Which occupied and virtual blocks of T1 and T2 matter: 8 electrons in 7 orbitals of methyl vinyl ether with its C4–H9 and C4–H10 bonds stretched to 1.65 Å

Methyl vinyl ether (C₃H₆O, SMILES COC=C, with its heavy atoms numbered from the left), with its C4–H9 and C4–H10 bonds stretched from 1.07 to 1.65 Å. Bond lengths in Å: C3–C4 1.32. We keep 8 electrons in 7 localized RHF/6-31G* orbitals, and freeze the other 24. Filled in the mean field: 1 = σ(C3–C4), 2 = σ(C4–H9), 3 = p(O), 4 = π(C3–C4). Empty: 5 = π*(C3–C4), 6 = σ*(C4–H9), 7 = σ*(C3–C4).

H = Σ h_pq E_pq + ½ Σ (pq|rs)(E_pq E_rs − δ_qr E_ps), where E_pq = a_p†a_q + b_p†b_q, and a and b annihilate up and down electrons. Our bounds are for this finite model, defined by these rounded integrals, with h_pq = h_qp, (pq|rs) = (qp|rs) = (rs|pq) and all others zero. Repulsion integrals under 10 were replaced by their mean field. All energies are in millihartree.
h11 = −3975, h22 = −2726, h33 = −2733, h44 = −3059, h55 = −2784, h66 = −2434, h77 = −2621, h12 = −52, h16 = 13, h17 = 42, h26 = −469, h27 = 115, h34 = −66, h35 = −92, h45 = 29, h67 = 49
(11|11) = 773, (11|22) = 358, (11|33) = 288, (11|44) = 535, (11|55) = 516, (11|66) = 388, (11|77) = 689, (22|22) = 531, (22|33) = 169, (22|44) = 335, (22|55) = 331, (22|66) = 527, (22|77) = 364, (33|33) = 739, (33|44) = 272, (33|55) = 318, (33|66) = 177, (33|77) = 294, (44|44) = 470, (44|55) = 466, (44|66) = 349, (44|77) = 512, (55|55) = 494, (55|66) = 346, (55|77) = 522, (66|66) = 561, (66|77) = 393, (77|77) = 671
(12|12) = 14, (14|14) = 74, (15|15) = 26, (16|16) = 22, (17|17) = 140, (24|24) = 15, (25|25) = 18, (26|26) = 162, (27|27) = 16, (35|35) = 33, (45|45) = 134, (46|46) = 12, (47|47) = 30, (56|56) = 15, (57|57) = 41, (67|67) = 21
(11|12) = −16, (11|16) = −28, (11|26) = 118, (11|27) = −35, (11|35) = 41, (22|12) = 23, (22|16) = 29, (22|17) = −58, (22|26) = 10, (22|34) = −16, (22|35) = 30, (22|45) = −82, (33|12) = −13, (33|16) = −16, (33|17) = 37, (33|26) = 32, (33|27) = −12, (33|34) = 11, (33|35) = −100, (33|45) = 60, (44|26) = 94, (44|27) = −19, (44|35) = 38, (55|17) = 13, (55|26) = 96, (55|27) = −18, (55|35) = 33, (55|45) = 17, (66|12) = 18, (66|16) = 25, (66|17) = −73, (66|34) = −17, (66|35) = 31, (66|45) = −89, (77|12) = −11, (77|16) = −21, (77|26) = 121, (77|27) = −27, (77|35) = 42
(12|16) = 16, (12|17) = −17, (12|26) = 12, (12|45) = −17, (12|67) = −10, (14|24) = 11, (14|25) = −20, (14|56) = −14, (14|57) = 49, (15|24) = −10, (15|47) = 27, (16|45) = −11, (16|67) = −15, (17|26) = −36, (17|27) = −12, (17|34) = 19, (17|45) = 104, (17|67) = −12, (24|25) = −15, (24|46) = 12, (24|56) = −13, (25|46) = −12, (25|56) = 15, (25|57) = −12, (26|35) = 11, (26|45) = −40, (27|45) = −13, (27|67) = 15, (34|45) = 26, (45|67) = −12, (46|56) = −12

We want the energy E of the lowest singlet to within 1.5, using only some blocks of the three-index conditions. A block takes each factor from one class of the mean field's orbitals: occupied (o), {1,2,3,4}; virtual (v), {5,6,7}. The variational 2-RDM (two-electron reduced density matrix) lower bound, or bootstrap, is a semidefinite program. Its unknowns are the one- and two-body moments (expectation values), and it minimizes ⟨H⟩ under conditions that the true state meets. The moments that it finds, the minimizer, need not be those of any state. They can be taken real, and averaged over spin rotations and the changes of orbitals' signs that leave H unchanged. We start with the sum rules ⟨N⟩ = 8, ⟨E_pq N⟩ = 8⟨E_pq⟩ and ⟨S²⟩ = 0, and with ⟨O†O⟩ ≥ 0 for every O that removes two electrons (the P condition), adds two (Q) or moves one (G). At each step we try further conditions, shortlist them, and from that list keep the cheapest that meets the target, or else the cheapest that gains at least three quarters as much as the best. A new block can be a matrix of its own, or share one with other blocks, which adds the entries between them. If it joins the last matrix that we kept, we count only the rise in cost.

For orbital 1, say, α1 = a1†a1, β1 = b1†b1, α1′ = 1 − α1, n1 = E11, m1 = 2 − n1, S1 is its spin, and z1 and d1 project on zero and double occupation. A configuration lists the number of electrons in each orbital. The upper bound comes from a truncated configuration-interaction (CI) trial state, here multireference CISD (up to two electrons moved from 2222000 or 2022020), at −14935.11. Its main configurations, with their weights rounded down, are 2222000 92.2%, 2022020 3.3%, 2220200 2.6%, 1221101 0.66%, 2121110 0.38%, 0222002 0.21%. We build several such states with the help of full CI, which is affordable here, and pick one with a small error. Full CI also guides the search, by showing how much is left to gain. Numbers are computed in floating point unless they are called proved. Proved bounds are rounded outwards. Unproved energies and gains can be off by 1 in their last digit, as we round them so that they add up. Working uses the printed numbers, an expectation value given without working uses the unrounded moments, and a 0 may be a small number rounded.

Step 1. P, Q and G give −14942.43, which leaves a gap of 7.32. We show a few of the moments, rounded, in units of 10⁻⁴. We mostly pick ones that differ a lot from the trial state's, or that a test below depends on.
moment | meaning | trial state | minimizer
m4 | holes in π(C3–C4) | 682 | 813
z2 | σ(C4–H9) empty | 352 | 383
m2m4 | holes in σ(C4–H9) times holes in π(C3–C4) | 93 | 232
n5n6 | electrons in π*(C3–C4) times electrons in σ*(C4–H9) | 98 | 283
E54² | a pair from π(C3–C4) to π*(C3–C4) | −3260 | −3477
E42E65 | electrons from σ(C4–H9) to π(C3–C4) and from π*(C3–C4) to σ*(C4–H9) | 446 | 695
E51E74 | electrons from σ(C3–C4) to π*(C3–C4) and from π(C3–C4) to σ*(C3–C4) | 41 | −163
Against the trial state, the minimizer changes the terms of H that move no electrons by +10.6. Among the others, it saves most on moving two electrons from σ(C3–C4) and π(C3–C4) to π*(C3–C4) and σ*(C3–C4) (−3.5), then a pair from π(C3–C4) to π*(C3–C4) (−2.9), then a pair from σ(C3–C4) to σ*(C3–C4) (−2.6).
With K = n5 + n6 + n7 electrons excited, ⟨K(K − 1)⟩/⟨K⟩ would be 1 for double excitations alone. It is 1.08 in the trial state and 1.43 in the minimizer, whose excitations come in larger bunches.

To find the numbered tests, we scan thousands of simple three-index inequalities at the minimizer, and pick a few that it breaks, favouring short ones with a large estimated gain.

Erdahl's T2 condition is ⟨O†O + OO†⟩ ≥ 0 for any sum O of products of a creator followed by two annihilators. The three-body terms cancel.
(1) This tests the amplitude for moving two electrons from σ(C4–H9) and π*(C3–C4) to π(C3–C4) and σ*(C4–H9) with the T2 operators u = b2†a2a6 and v = b4†a2a5, writing (u,v) for ⟨u†v + vu†⟩.
(u,u) = ⟨α2β2′α6 + α2′β2α6′⟩ = ⟨½ m2 − z2 + ⅔ S2·S6⟩ = ½(796) − 383 + ⅔(−4) ≈ 12.3
(v,v) = ⟨α2β4′α5 + α2′β4α5′⟩ = ⟨½ m2 − ¼ m2m4 − ¼ m2n5 + ¼ m4n5 + ⅓ S2·S4 + ⅓ S2·S5 + ⅓ S4·S5⟩ = ½(796) − ¼(232) − ¼(268) + ¼(1475) + ⅓(−39) + ⅓(12) + ⅓(−41) ≈ 619
(u,v) = ⟨−a6†b4†b2a5⟩ = ⟨−⅓ E42E65 − ⅙ E62E45⟩ = −⅓(695) − ⅙(−336) ≈ −176
For O = 4u + v, (O,O) = 16(12.3) + 619 + 8(−176) ≈ −592, which is impossible. The trial state gives 113.

(2) This tests the amplitude for moving two electrons from σ(C4–H9) and π*(C3–C4) to π(C3–C4) and σ*(C4–H9) with the T2 operators u = E42a6 and v = E56a6.
(u,u) = ⟨m2 − ½ m2m4 − ½ m2n6 + ½ m4n6 − 2 S2·S4⟩ = 796 − ½(232) − ½(1575) + ½(239) − 2(−39) = 90
(v,v) = ⟨½ n5 + d6 − ½ n5n6⟩ = ½(826) + 390 − ½(283) = 661.5
(u,v) = ⟨½ E42E65⟩ = ½(695) = 347.5
For O = 2u − v, (O,O) = 4(90) + 661.5 − 4(347.5) = −368.5, which is impossible. The trial state gives 113.

T1 is like T2, but for products of three annihilators.
A condition's cost is its number of Lagrange multipliers: one for an equation or inequality, and r(r + 1)/2 for each spin block with r rows, which makes 3724 for P, Q and G. Its least eigenvalue is that of its matrix at the current minimizer, in the moments' units, with a row for each distinct product of operators. Its gain is the rise in the bound when we add it and solve again.
condition | cost | least eigenvalue | gain
T1 on ooo | 220 | 9203 | 0.00
T1 on oov | 1347 | −46 | 2.74
T1 on ovv | 744 | −45 | 2.33
T1 on vvv | 37 | 9203 | 0.00
T2 on o†oo | 2380 | −17 | 0.19
T2 on o†ov | 5832 | −58 | 2.78
T2 on o†vv | 744 | 9185 | 0.00
T2 on v†oo | 1347 | 9187 | 0.00
T2 on v†ov | 3294 | −50 | 2.56
T2 on v†vv | 423 | −19 | 0.12
We keep T1 on ovv, and the gap falls to 4.99.

Step 2.
moment | meaning | trial state | minimizer
d7 | σ*(C3–C4) doubly occupied | 25 | 39
m4 | holes in π(C3–C4) | 682 | 800
m1n7 | holes in σ(C3–C4) times electrons in σ*(C3–C4) | 164 | 213
n6n7 | electrons in σ*(C4–H9) times electrons in σ*(C3–C4) | 15 | 136
E51E74 | electrons from σ(C3–C4) to π*(C3–C4) and from π(C3–C4) to σ*(C3–C4) | 41 | −79
⟨K(K − 1)⟩/⟨K⟩ is 1.34, against 1.08 in the trial state.

(3) This tests the amplitude for moving a pair from π*(C3–C4) to σ*(C3–C4) with the T2 operators u = E51a7, v = E71a5 and w = E75a1.
(u,u) = ⟨n7 + ½ m1n5 − ½ m1n7 − ½ n5n7 − 2 S1·S5⟩ = −8, which is already impossible
(v,v) = ⟨n5 − ½ m1n5 + ½ m1n7 − ½ n5n7 − 2 S1·S7⟩ = 879
(w,w) = ⟨n5 − ½ m1n5 + ½ m1n7 − ½ n5n7 − 2 S5·S7⟩ = 877
(u,v) = ⟨−½ E75²⟩ = −41
(u,w) = ⟨−½ E75²⟩ = −41
(v,w) = ⟨−½ n5 + ¼ m1n5 − ¼ m1n7 + ¼ n5n7 − S1·S5 + S1·S7 + S5·S7⟩ = −504
For O = 9u + v + w, (O,O) = 81(−8) + 879 + 877 + 18(−41) + 18(−41) + 2(−504) = −1376, which is impossible. The trial state gives 641.

(4) This tests the spins and occupations of σ(C3–C4), π*(C3–C4) and σ*(C3–C4) with the T2 operators u = b7†a5a7 and v = b1†a1a5.
(u,u) = ⟨α5α7β7′ + α5′α7′β7⟩ = ⟨½ n7 − d7 + ⅔ S5·S7⟩ = ½(146) − 39 + ⅔(−43) ≈ 5.3
(v,v) = ⟨α1β1′α5 + α1′β1α5′⟩ = ⟨½ m1 − z1 + ⅔ S1·S5⟩ = ½(152) − 38 + ⅔(22) ≈ 53
(u,v) = ⟨a1†b7†b1a7⟩ = ⟨−⅔ S1·S7⟩ = −⅔(−43) ≈ 28.7
For O = 2u − v, (O,O) = 4(5.3) + 53 − 4(28.7) ≈ −41, which is impossible. The trial state gives 11.3.

From here on we list a block on its own only if its least eigenvalue is negative, and among the six lowest for single blocks. We try only a few shared matrices: up to five that add a block to the last matrix that we kept and, from step 3, up to two that pair new blocks of the other type, T1 or T2. Where there are more to choose from, we compare their least eigenvalues, and favour low ones. We solve with 12 conditions, and list 7.
condition | cost | least eigenvalue | gain
T1 on oov | 1347 | −17 | 0.94
T2 on o†oo | 2380 | −5.1 | 0.04
T2 on o†ov | 5832 | −20 | 0.74
T2 on v†ov | 3294 | −18 | 0.80
T1 on ovv and ooo in one matrix | 988 | −21 | 0.79
T1 on ovv and oov in one matrix | 3291 | −29 | 1.64
T1 on ovv and vvv in one matrix | 337 | −0.55 | 0.02
We keep T1 on ovv and oov in one matrix, and the gap falls to 3.35.

Step 3.
moment | meaning | trial state | minimizer
m4 | holes in π(C3–C4) | 682 | 758
n5 | electrons in π*(C3–C4) | 700 | 774
z2 | σ(C4–H9) empty | 352 | 357
E42E65 | electrons from σ(C4–H9) to π(C3–C4) and from π*(C3–C4) to σ*(C4–H9) | 446 | 521
E71E54 | electrons from σ(C3–C4) to σ*(C3–C4) and from π(C3–C4) to π*(C3–C4) | −1428 | −1517

(5) This tests the amplitude for moving two electrons from σ(C4–H9) and π*(C3–C4) to π(C3–C4) and σ*(C4–H9) with the T2 operators u = b2†a2a6 and v = b4†a2a5.
(u,u) = ⟨α2β2′α6 + α2′β2α6′⟩ = ⟨½ m2 − z2 + ⅔ S2·S6⟩ = ½(767) − 357 + ⅔(−11) ≈ 19.2
(v,v) = ⟨α2β4′α5 + α2′β4α5′⟩ = ⟨½ m2 − ¼ m2m4 − ¼ m2n5 + ¼ m4n5 + ⅓ S2·S4 + ⅓ S2·S5 + ⅓ S4·S5⟩ = ½(767) − ¼(100) − ¼(112) + ¼(1381) + ⅓(−37) + ⅓(5) + ⅓(−39) ≈ 652
(u,v) = ⟨−a6†b4†b2a5⟩ = ⟨−⅓ E42E65 − ⅙ E62E45⟩ = −⅓(521) − ⅙(−327) ≈ −119
For O = 11u + 2v, (O,O) = 121(19.2) + 4(652) + 44(−119) ≈ −305, which is impossible. The trial state gives 369.

We solve with 12 conditions, and list 7.
condition | cost | least eigenvalue | gain
T2 on o†oo | 2380 | −2.2 | 0.01
T2 on o†ov | 5832 | −10 | 0.32
T2 on v†ov | 3294 | −5.6 | 0.12
T1 on ovv, oov and ooo in one matrix | 2020 | −15 | 0.78
T1 on ovv, oov and vvv in one matrix | 739 | −10 | 0.43
T2 on o†ov and v†oo in one matrix | 12651 | −15 | 0.70
T2 on o†vv and v†ov in one matrix | 7062 | −12 | 0.34
The last addition has cut the gain of T2 on v†ov from 0.80 to 0.12. We keep T1 on ovv, oov and ooo in one matrix, and the gap falls to 2.57.

Step 4.
moment | meaning | trial state | minimizer
m4 | holes in π(C3–C4) | 682 | 747
n5 | electrons in π*(C3–C4) | 700 | 760
m1n7 | holes in σ(C3–C4) times electrons in σ*(C3–C4) | 164 | 192
n5n7 | electrons in π*(C3–C4) times electrons in σ*(C3–C4) | 72 | 94
E71E54 | electrons from σ(C3–C4) to σ*(C3–C4) and from π(C3–C4) to π*(C3–C4) | −1428 | −1517
Against the trial state, the minimizer changes the terms of H that move no electrons by +5.71. Among the others, it saves most on moving two electrons from σ(C3–C4) and π(C3–C4) to π*(C3–C4) and σ*(C3–C4) (−2.05), then a pair from π(C3–C4) to π*(C3–C4) (−1.69), then a pair from σ(C3–C4) to σ*(C3–C4) (−1.39).

(6) This tests the amplitude for moving two electrons from π(C3–C4) and π*(C3–C4) to σ(C3–C4) and σ*(C3–C4) with the T2 operators u = b5†a1a7, v = b7†a4a7 and w = b4†a1a2.
(u,u) = ⟨α1β5′α7 + α1′β5α7′⟩ = ⟨½ n7 + ¼ m1n5 − ¼ m1n7 − ¼ n5n7 + ⅓ S1·S5 + ⅓ S1·S7 + ⅓ S5·S7⟩ = ½(141) + ¼(96) − ¼(192) − ¼(94) + ⅓(20) + ⅓(−44) + ⅓(−39) = 2
(v,v) = ⟨α4α7β7′ + α4′α7′β7⟩ = ⟨½ n7 − d7 + ⅔ S4·S7⟩ = ½(141) − 30 + ⅔(19) ≈ 53
(w,w) = ⟨α1α2β4′ + α1′α2′β4⟩ = ⟨½ m4 + ¼ m1m2 − ¼ m1m4 − ¼ m2m4 + ⅓ S1·S2 + ⅓ S1·S4 + ⅓ S2·S4⟩ = ½(747) + ¼(33) − ¼(98) − ¼(81) + ⅓(−2) + ⅓(−38) + ⅓(−38) = 311
(u,v) = ⟨−a1†b7†b5a4⟩ = ⟨−⅓ E14E75 − ⅙ E74E15⟩ = −⅓(−34) − ⅙(−2) ≈ 11.7
(u,w) = ⟨−a7†b4†b5a2⟩ = ⟨−⅙ E42E75 − ⅓ E72E45⟩ = −⅙(32) − ⅓(−63) ≈ 15.7
(v,w) = 0
For O = 18u − 4v − w, (O,O) = 324(2) + 16(53) + 311 − 144(11.7) − 36(15.7) + 8(0) = −443, which is impossible. The trial state gives 615.

We solve with 10 conditions, and list 6.
condition | cost | least eigenvalue | gain
T2 on o†oo | 2380 | −0.93 | 0.00
T2 on o†ov | 5832 | −5.8 | 0.12
T2 on v†ov | 3294 | −2.9 | 0.10
T1 on ovv, oov, ooo and vvv in one matrix | 903 | −4.1 | 0.12
T2 on o†ov and v†oo in one matrix | 12651 | −8.6 | 0.26
T2 on o†ov and v†vv in one matrix | 9279 | −7.7 | 0.19
We keep T2 on o†ov and v†oo in one matrix, and the gap falls to 2.31.

Step 5.
moment | meaning | trial state | minimizer
m4 | holes in π(C3–C4) | 682 | 740
n5 | electrons in π*(C3–C4) | 700 | 759
m4n5 | holes in π(C3–C4) times electrons in π*(C3–C4) | 1239 | 1339
E54² | a pair from π(C3–C4) to π*(C3–C4) | −3260 | −3375
E71E54 | electrons from σ(C3–C4) to σ*(C3–C4) and from π(C3–C4) to π*(C3–C4) | −1428 | −1509

We solve with 9 conditions, and list 5.
condition | cost | least eigenvalue | gain
T2 on v†ov | 3294 | −0.75 | 0.01
T2 on o†ov, v†oo and o†oo in one matrix | 13180 | −4.5 | 0.15
T2 on o†ov, v†oo and o†vv in one matrix | 6720 | −1.3 | 0.03
T2 on o†ov, v†oo and v†ov in one matrix | 16038 | −3.5 | 0.22
T2 on o†ov, v†oo and v†vv in one matrix | 4905 | −2.8 | 0.19
We keep T2 on o†ov, v†oo and v†vv in one matrix, and the gap falls to 2.12.

Step 6.
moment | meaning | trial state | minimizer
m4 | holes in π(C3–C4) | 682 | 736
n5 | electrons in π*(C3–C4) | 700 | 756
m4n5 | holes in π(C3–C4) times electrons in π*(C3–C4) | 1239 | 1334
E54² | a pair from π(C3–C4) to π*(C3–C4) | −3260 | −3371
E71E54 | electrons from σ(C3–C4) to σ*(C3–C4) and from π(C3–C4) to π*(C3–C4) | −1428 | −1513

We solve with 7 conditions, and list 3.
condition | cost | least eigenvalue | gain
T2 on o†ov, v†oo, v†vv and o†oo in one matrix | 15124 | −5.9 | 0.36
T2 on o†ov, v†oo, v†vv and o†vv in one matrix | 7800 | −2.3 | 0.05
T2 on o†ov, v†oo, v†vv and v†ov in one matrix | 18306 | −9.0 | 0.34
We keep T2 on o†ov, v†oo, v†vv and o†oo in one matrix, and the gap falls to 1.76.

Step 7.
moment | meaning | trial state | minimizer
m4 | holes in π(C3–C4) | 682 | 725
n5 | electrons in π*(C3–C4) | 700 | 746
m4n5 | holes in π(C3–C4) times electrons in π*(C3–C4) | 1239 | 1312
E54² | a pair from π(C3–C4) to π*(C3–C4) | −3260 | −3343
E71E54 | electrons from σ(C3–C4) to σ*(C3–C4) and from π(C3–C4) to π*(C3–C4) | −1428 | −1500
Against the trial state, the minimizer changes the terms of H that move no electrons by +4.32. Among the others, it saves most on moving two electrons from σ(C3–C4) and π(C3–C4) to π*(C3–C4) and σ*(C3–C4) (−1.47), then a pair from π(C3–C4) to π*(C3–C4) (−1.11), then a pair from σ(C3–C4) to σ*(C3–C4) (−1.08).

We solve with 5 conditions, and list 2.
condition | cost | least eigenvalue | gain
T2 on o†ov, v†oo, v†vv, o†oo and o†vv in one matrix | 10392 | −0.48 | 0.03
T2 on o†ov, v†oo, v†vv, o†oo and v†ov in one matrix | 23778 | −6.3 | 0.32
We keep T2 on o†ov, v†oo, v†vv, o†oo and v†ov in one matrix, and the gap falls to 1.44.

T2′ extends T2 by letting each of its two squares add its own single annihilators, on any of the same orbitals, to O.
These seven additions cost 62513, and meet the target. Leaving out each matrix in turn would lose 0.02 and 1.13. So T1 on ovv, oov and ooo in one matrix, the costliest that the target can spare, could now be dropped, which would save 6055 and leave a gap of 1.46. For comparison, P, Q and G would leave 2.45 with all of T1 at a cost of 6958, or 1.25 with all of T2′ at a cost of 74781.

For the conditions that we kept, the Lagrange multipliers write H as a constant plus terms with nonnegative expectation values (a sum-of-squares certificate, too long to print). Rounding them and the trial state, checking in exact arithmetic and rounding the result outwards proves −14936.56 ≤ E ≤ −14935.11.
Evaluating the certificate in the trial state shows where the remaining gap is, rounded so as to add up: 0.06 in Q, 0.42 in G, 0.04 in T1 on ovv, oov and ooo in one matrix and 0.92 in T2 on o†ov, v†oo, v†vv, o†oo and v†ov in one matrix. The other condition has under 0.01. Full CI gives −14936.17, so 1.06 of the gap is the trial state's own error.